CO₃²⁹⁺ as two crossed pairs: a two-sided bound from Temple's inequality, with the next level bounded by Sturmians

An electron moves around these fixed nuclei, with positions (x, y, z) in bohr:
  1: charge 6 at (0.082, 0, 0.098)
  2: charge 8 at (0.012, 0.07, −0.07)
  3: charge 8 at (0.012, −0.07, −0.07)
  4: charge 8 at (−0.058, 0, 0.098)
E is the ground-state energy. In atomic units, without the constant repulsion between the nuclei, H = −∇²/2 + V, where V is the sum over the nuclei of −(charge)/(distance from the nucleus). Write Δ for ∇².
A variational calculation with many Gaussians gives E ≈ −174.88 (computed). It guides the search, but the proof does not rely on it. The task is to bound E from both sides, without a basis set. Proved bounds are rounded outwards at each step, and the window comes from the printed bounds.

Let E₁ be the next level among states that are even in y, as the lowest one is. On these states (H − E)(H − E₁) ≥ 0, as no level lies between. For a trial state with mean ⟨H⟩ < E₁ and variance σ² = ⟨H²⟩ − ⟨H⟩², that gives
  ⟨H⟩ − σ²/(E₁ − ⟨H⟩) ≤ E ≤ ⟨H⟩ (Temple's inequality).
E₁ may be replaced by a proved lower bound that is still above ⟨H⟩, but not by a variational estimate, which is too high. So first bound E₁ from below.

Let T = (k² − ∇²)/2. By the Birman–Schwinger principle, H has as many levels below −k²/2 as −kT⁻¹V has eigenvalues above k. For one nucleus of charge Z, that operator's eigenvalues are Z/n, and its eigenfunctions are the Sturmians of shell n, which are hydrogen-like orbitals that all have the exponent k. Keep the shells n ≤ N on each nucleus, and raise its other eigenvalues to Z/(N + 1). In the inner product ⟨f|T|g⟩, that gives
  −kT⁻¹V ≤ C + F,
where the number C is the sum of Z/(N + 1) over the nuclei, and F is the sum of Z(1/n − 1/(N + 1)) times the projection on each shell that is kept. F has finite rank, so its eigenvalues are those of a small matrix of the Sturmians' overlaps. These are polynomials times exponentials, such as (1 + kR) exp(−kR) for two 1s Sturmians a distance R apart. If C plus F's second largest eigenvalue on these states is at most k, then E₁ ≥ −k²/2. Each step tries one more shell on each group of nuclei, up to N = 3, and keeps the best if it gains enough. Here are the smallest such k, rounded up, as shells are added, where N is listed for the groups of nuclei {1}, {2, 3} and {4}:
  N | size of the matrix | C | k | F's two largest eigenvalues | −k²/2, rounded down
  1, 1, 1 | 3 | 15.000 | 18.9 | 5.687, 3.885 | −179
  2, 1, 1 | 6 | 14.000 | 18.2 | 6.430, 4.179 | −166
  1, 2, 1 | 7 | 12.333 | 17.1 | 8.240, 4.668 | −147 (kept)
  1, 1, 2 | 6 | 13.667 | 18.3 | 6.714, 4.617 | −168
  2, 2, 1 | 10 | 11.333 | 16.5 | 9.079, 5.092 | −137 (kept)
  1, 3, 1 | 16 | 11.000 | 16.8 | 9.585, 5.695 | −142
  1, 2, 2 | 10 | 11.000 | 16.5 | 9.328, 5.435 | −137
  3, 2, 1 | 16 | 10.833 | 16.3 | 9.606, 5.456 | −133
  2, 3, 1 | 19 | 10.000 | 16.2 | 10.462, 6.143 | −132
  2, 2, 2 | 13 | 10.000 | 15.8 | 10.371, 5.771 | −125 (kept)
  3, 2, 2 | 19 | 9.500 | 15.7 | 10.882, 6.133 | −124
  2, 3, 2 | 22 | 8.667 | 15.5 | 11.788, 6.806 | −121 (kept)
  2, 2, 3 | 19 | 9.333 | 15.7 | 11.042, 6.312 | −124
One more step, not shown, raises the bound by less than 5% of its distance from the computed E, so it is not kept. At k = 15.5, the condition was verified in interval arithmetic, which proves E₁ ≥ −121.

Terms that are alike share a coefficient, and are written as sums:
  Σ is over all the nuclei
  Σ_A is over nucleus 1
  Σ_B is over nuclei 2 and 3
  Σ_C is over nucleus 4
  Σ_K is over the pair (1, 4), 0.14 apart
  Σ_L is over the pair (2, 3), 0.14 apart
  Σ_M is over the pairs (1, 2) and (1, 3), 0.19 apart
  Σ_N is over the pairs (2, 4) and (3, 4), 0.19 apart
Inside a sum, a is the electron's distance from the first nucleus and b from the second. So |∇a| = 1 and Δa = 2/a, and c = ∇a·∇b is the cosine of the angle between the directions to the two nuclei. Also r² = x² + y² + z².

Now take ψ = P, with P a combination of Slater-like functions, so that Hψ = VP − ΔP/2. The variance is the mean square of Hψ/ψ − ⟨H⟩, the deviation of the local energy. The tables of regions show where that is large, but do not steer the search. Each round scans a fixed list of functions, with exponents and constants sized from the variational calculation, skipping any that are nearly combinations of those in use. Of the candidates that do not raise ⟨H⟩ too far, it keeps the one that gives the least σ². The others shown are sampled afterwards, favouring a low σ² or ⟨H⟩ but leaving out near-ties with the one kept. These rounds are only computed, and the last state is then treated rigorously.

Using the computed E, draw an exponent at random near 0.9√(−2E), and round it. Start with equal orbitals on all the nuclei, P = Σ(exp(−17a)).
Then ⟨H⟩ ≈ −165 and σ² ≈ 10000. Temple's correction is about 10000/44 ≈ 230.

Round 1. The variance comes from these regions:
  region | probability | share of σ² | mean deviation there
  within 0.05 of nucleus 1 | 5% | 33% | 150
  within 0.05 of nucleus 2 or 3 | 10% | 35% | 90
  within 0.05 of nucleus 4 | 5% | 18% | 100
  in between | 78% | 14% | −28
  over 0.2 from every nucleus | 2% | under 0.5% | −14
Some of the candidates have these Laplacians:
  f = exp(−17√(0.01 + r²)), Δf = (289r²/(0.01 + r²) + 17r²/((0.01 + r²)√(0.01 + r²)) − 51/√(0.01 + r²)) exp(−17√(0.01 + r²)).
  f = Σ_A(exp(−17a)/(0.1 + a)), Δf = Σ_A((−34/(a(0.1 + a)) + 289/(0.1 + a) − 2/(a(0.1 + a)²) + 34/(0.1 + a)² + 2/(0.1 + a)³) exp(−17a)).
  f = Σ_N((a + b) exp(−8.5a − 8.5b)), Δf = Σ_N((2/a − 17(a + b)/a + 2/b − 17(a + b)/b − 34(1 + c) + 144.5(1 + c)(a + b)) exp(−8.5a − 8.5b)).
  f = exp(−17√(0.05 + r²)), Δf = (289r²/(0.05 + r²) + 17r²/((0.05 + r²)√(0.05 + r²)) − 51/√(0.05 + r²)) exp(−17√(0.05 + r²)).
With the coefficients that minimize σ² for each of the 90 candidates, the results include:
  function | its coefficient | ⟨H⟩ | σ²
  exp(−17√(0.01 + r²)) | 8.8 | −173.76 | 666
  Σ_A(exp(−17a)/(0.1 + a)) | −0.049 | −166.99 | 7680
  Σ_N((a + b) exp(−8.5a − 8.5b)) | 21 | −170.24 | 667
  exp(−17√(0.05 + r²)) | 58 | −172.29 | 526
Keep exp(−17√(0.05 + r²)). Rounded, P = Σ(exp(−17a)) + 60 exp(−17√(0.05 + r²)).
Then ⟨H⟩ ≈ −172 and σ² ≈ 530. Temple's correction is about 530/51 ≈ 10.

Round 2. The variance comes from these regions:
  region | probability | share of σ² | mean deviation there
  within 0.05 of nucleus 1 | 3% | 18% | 22
  within 0.05 of nucleus 2 or 3 | 6% | 18% | −34
  within 0.05 of nucleus 4 | 3% | 6% | −29
  in between | 83% | 51% | 1
  over 0.2 from every nucleus | 5% | 7% | 26
Some of the candidates have these Laplacians:
  f = exp(−30√(0.05 + r²)), Δf = (900r²/(0.05 + r²) + 30r²/((0.05 + r²)√(0.05 + r²)) − 90/√(0.05 + r²)) exp(−30√(0.05 + r²)).
  f = Σ_N(exp(−8.5a − 8.5b)), Δf = Σ_N((−17/a − 17/b + 144.5(1 + c)) exp(−8.5a − 8.5b)).
  f = Σ_K(b exp(−17a)), Δf = Σ_K((2/b − 34b/a + 289b − 34c) exp(−17a)).
  f = Σ_B(exp(−60a)), Δf = Σ_B((3600 − 120/a) exp(−60a)).
  f = Σ_B(exp(−17a)/(0.3 + a)), Δf = Σ_B((−34/(a(0.3 + a)) + 289/(0.3 + a) − 2/(a(0.3 + a)²) + 34/(0.3 + a)² + 2/(0.3 + a)³) exp(−17a)).
  f = Σ_K((a − b) exp(−17a)), Δf = Σ_K((2/a − 2/b − 68 + 34b/a + 289a − 289b + 34c) exp(−17a)).
  f = Σ_A(exp(−17a)), Δf = Σ_A((289 − 34/a) exp(−17a)).
With the coefficients that minimize σ² for each of the 89 candidates, the results include:
  function | its coefficient | ⟨H⟩ | σ²
  exp(−30√(0.05 + r²)) | 700 | −174.26 | 306
  Σ_N(exp(−8.5a − 8.5b)) | 3.5 | −173.34 | 289
  Σ_K(b exp(−17a)) | −3.4 | −172.87 | 350
  Σ_B(exp(−60a)) | no gain (meaning under about 1%)
  Σ_B(exp(−17a)/(0.3 + a)) | 0.10 | −172.41 | 473
  Σ_K((a − b) exp(−17a)) | 2.6 | −172.84 | 352
  Σ_A(exp(−17a)) | −0.45 | −172.58 | 398
Keep Σ_N(exp(−8.5a − 8.5b)). Rounded, P = Σ(exp(−17a)) + 50 exp(−17√(0.05 + r²)) + 4 Σ_N(exp(−8.5a − 8.5b)).
Then ⟨H⟩ ≈ −173.2 and σ² ≈ 290. Temple's correction is about 290/52 ≈ 5.6.

Round 3. The variance comes from these regions:
  region | probability | share of σ² | mean deviation there
  within 0.05 of nucleus 1 | 2% | 8% | −13
  within 0.05 of nucleus 2 or 3 | 6% | 20% | −27
  within 0.05 of nucleus 4 | 4% | 5% | 7
  in between | 84% | 62% | 1
  over 0.2 from every nucleus | 4% | 5% | 19
Some of the candidates have these Laplacians:
  f = Σ_N((a² − b²) exp(−60a)), Δf = Σ_N((−360a + 120b²/a + 3600a² − 3600b² + 240bc) exp(−60a)).
  f = Σ_L(exp(−17a − 8.5b) + exp(−8.5a − 17b)), Δf = Σ_L((−34/a − 17/b + 361.25 + 289c) exp(−17a − 8.5b) + (−17/a − 34/b + 361.25 + 289c) exp(−8.5a − 17b)).
  f = Σ_K(b² exp(−17a)), Δf = Σ_K((6 − 34b²/a + 289b² − 68bc) exp(−17a)).
  f = Σ_L(exp(−3.4a − 13.6b) + exp(−13.6a − 3.4b)), Δf = Σ_L((−6.8/a − 27.2/b + 11.56(17 + 8c)) exp(−3.4a − 13.6b) + (−27.2/a − 6.8/b + 11.56(17 + 8c)) exp(−13.6a − 3.4b)).
With the coefficients that minimize σ² for each of the 88 candidates, the results include:
  function | its coefficient | ⟨H⟩ | σ²
  Σ_N((a² − b²) exp(−60a)) | no gain
  Σ_L(exp(−17a − 8.5b) + exp(−8.5a − 17b)) | 1.7 | −173.85 | 184
  Σ_K(b² exp(−17a)) | −14 | −173.39 | 243
  exp(−30√(0.05 + r²)) | 510 | −174.07 | 232
  Σ_L(exp(−3.4a − 13.6b) + exp(−13.6a − 3.4b)) | 1.7 | −173.83 | 173
Keep Σ_L(exp(−3.4a − 13.6b) + exp(−13.6a − 3.4b)). Rounded, P = Σ(exp(−17a)) + 60 exp(−17√(0.05 + r²)) + 4 Σ_N(exp(−8.5a − 8.5b)) + 1.7 Σ_L(exp(−3.4a − 13.6b) + exp(−13.6a − 3.4b)).
Then ⟨H⟩ ≈ −173.8 and σ² ≈ 170. Temple's correction is about 170/53 ≈ 3.2.

Round 4. The variance comes from these regions:
  region | probability | share of σ² | mean deviation there
  within 0.05 of nucleus 1 | 2% | 12% | −29
  within 0.05 of nucleus 2 or 3 | 8% | 11% | −2
  within 0.05 of nucleus 4 | 3% | 4% | −11
  in between | 83% | 66% | within ±0.5
  over 0.2 from every nucleus | 4% | 7% | 18
Some of the candidates have these Laplacians:
  f = r² exp(−17√(0.01 + r²)), Δf = (6 + 289r⁴/(0.01 + r²) + 17r⁴/((0.01 + r²)√(0.01 + r²)) − 119r²/√(0.01 + r²)) exp(−17√(0.01 + r²)).
  f = Σ_K(exp(−8.5a − 8.5b)), Δf = Σ_K((−17/a − 17/b + 144.5(1 + c)) exp(−8.5a − 8.5b)).
  f = Σ_A(exp(−17a)/(0.3 + a)), Δf = Σ_A((−34/(a(0.3 + a)) + 289/(0.3 + a) − 2/(a(0.3 + a)²) + 34/(0.3 + a)² + 2/(0.3 + a)³) exp(−17a)).
  f = Σ_C(exp(−60a)), Δf = Σ_C((3600 − 120/a) exp(−60a)).
With the coefficients that minimize σ² for each of the 87 candidates, the results include:
  function | its coefficient | ⟨H⟩ | σ²
  r² exp(−17√(0.01 + r²)) | −140 | −174.31 | 124
  Σ_K(exp(−8.5a − 8.5b)) | 5.7 | −174.37 | 92.8
  Σ_A(exp(−17a)/(0.3 + a)) | 0.063 | −173.87 | 170
  Σ_C(exp(−60a)) | no gain
Keep Σ_K(exp(−8.5a − 8.5b)). Rounded, P = Σ(exp(−17a)) + 80 exp(−17√(0.05 + r²)) + 7 Σ_N(exp(−8.5a − 8.5b)) + 4 Σ_L(exp(−3.4a − 13.6b) + exp(−13.6a − 3.4b)) + 6 Σ_K(exp(−8.5a − 8.5b)).
Then ⟨H⟩ ≈ −174.4 and σ² ≈ 93. Temple's correction is about 93/53 ≈ 1.8.

Round 5. The variance comes from these regions:
  region | probability | share of σ² | mean deviation there
  within 0.05 of nucleus 1 | 2% | 6% | −7
  within 0.05 of nucleus 2 or 3 | 8% | 12% | −3
  within 0.05 of nucleus 4 | 4% | 5% | −2
  in between | 83% | 69% | within ±0.5
  over 0.2 from every nucleus | 3% | 8% | 14
Some of the candidates have these Laplacians:
  f = x exp(−30√(0.01 + r²)), Δf = (900r²x/(0.01 + r²) + 30r²x/((0.01 + r²)√(0.01 + r²)) − 150x/√(0.01 + r²)) exp(−30√(0.01 + r²)).
  f = Σ_M(exp(−8.5a − 17b)), Δf = Σ_M((−17/a − 34/b + 361.25 + 289c) exp(−8.5a − 17b)).
With the coefficients that minimize σ² for each of the 86 candidates, the results include:
  function | its coefficient | ⟨H⟩ | σ²
  Σ_K((a − b) exp(−17a)) | no gain
  x exp(−30√(0.01 + r²)) | 170 | −174.56 | 61.5
  Σ_M(exp(−8.5a − 17b)) | 2.6 | −174.46 | 83.3
  exp(−30√(0.05 + r²)) | 830 | −174.68 | 57.3
Keep exp(−30√(0.05 + r²)). Rounded, P = Σ(exp(−17a)) + 50 exp(−17√(0.05 + r²)) + 3.7 Σ_N(exp(−8.5a − 8.5b)) + 3 Σ_L(exp(−3.4a − 13.6b) + exp(−13.6a − 3.4b)) + 4 Σ_K(exp(−8.5a − 8.5b)) + 800 exp(−30√(0.05 + r²)).
Then ⟨H⟩ ≈ −174.7 and σ² ≈ 58. Temple's correction is about 58/54 ≈ 1.1.

Round 6. The variance comes from these regions:
  region | probability | share of σ² | mean deviation there
  within 0.05 of nucleus 1 | 2% | 13% | −1
  within 0.05 of nucleus 2 or 3 | 8% | 15% | −3
  within 0.05 of nucleus 4 | 3% | 15% | −11
  in between | 84% | 54% | 1
  over 0.2 from every nucleus | 3% | 3% | 7
Some of the candidates have these Laplacians:
  f = Σ_C(exp(−17a)), Δf = Σ_C((289 − 34/a) exp(−17a)).
  f = Σ_M((a − b)² exp(−8.5a − 8.5b)), Δf = Σ_M((4(a − b)/a − 17(a − b)²/a − 4(a − b)/b − 17(a − b)²/b + 4(1 − c) + 144.5(1 + c)(a − b)²) exp(−8.5a − 8.5b)).
  f = Σ_M((a + b)² exp(−8.5a − 8.5b)), Δf = Σ_M((4(a + b)/a − 17(a + b)²/a + 4(a + b)/b − 17(a + b)²/b + 4(1 + c) − 68(1 + c)(a + b) + 144.5(1 + c)(a + b)²) exp(−8.5a − 8.5b)).
  f = Σ_N((a − b)² exp(−8.5a − 8.5b)), Δf = Σ_N((4(a − b)/a − 17(a − b)²/a − 4(a − b)/b − 17(a − b)²/b + 4(1 − c) + 144.5(1 + c)(a − b)²) exp(−8.5a − 8.5b)).
With the coefficients that minimize σ² for each of the 85 candidates, the results include:
  function | its coefficient | ⟨H⟩ | σ²
  Σ_K(b exp(−17a)) | −1.5 | −174.69 | 54.6
  Σ_C(exp(−17a)) | 0.84 | −174.74 | 38.2
  Σ_M((a − b)² exp(−8.5a − 8.5b)) | −28 | −174.79 | 37.2
  Σ_M((a + b)² exp(−8.5a − 8.5b)) | no gain
  Σ_N((a − b)² exp(−8.5a − 8.5b)) | 60 | −174.78 | 31.8
Keep Σ_N((a − b)² exp(−8.5a − 8.5b)). Rounded, P = Σ(exp(−17a)) + 60 exp(−17√(0.05 + r²)) + 2 Σ_N(exp(−8.5a − 8.5b)) + 3 Σ_L(exp(−3.4a − 13.6b) + exp(−13.6a − 3.4b)) + 4 Σ_K(exp(−8.5a − 8.5b)) + 1600 exp(−30√(0.05 + r²)) + 60 Σ_N((a − b)² exp(−8.5a − 8.5b)).
Then ⟨H⟩ ≈ −174.78 and σ² ≈ 32. Temple's correction is about 32/54 ≈ 0.59.
One more round still finds a gain, but only six rounds were planned, so stop here.

For the last state kept, integration with interval arithmetic on boxes, with separate bounds at the nuclei and far away, gives −174.820 ≤ ⟨H⟩ ≤ −174.732 and σ² ≤ 32.7. Temple's correction is at most 32.7/53.7 ≤ 0.609, which proves −175.429 ≤ E ≤ −174.732, a window of 0.70.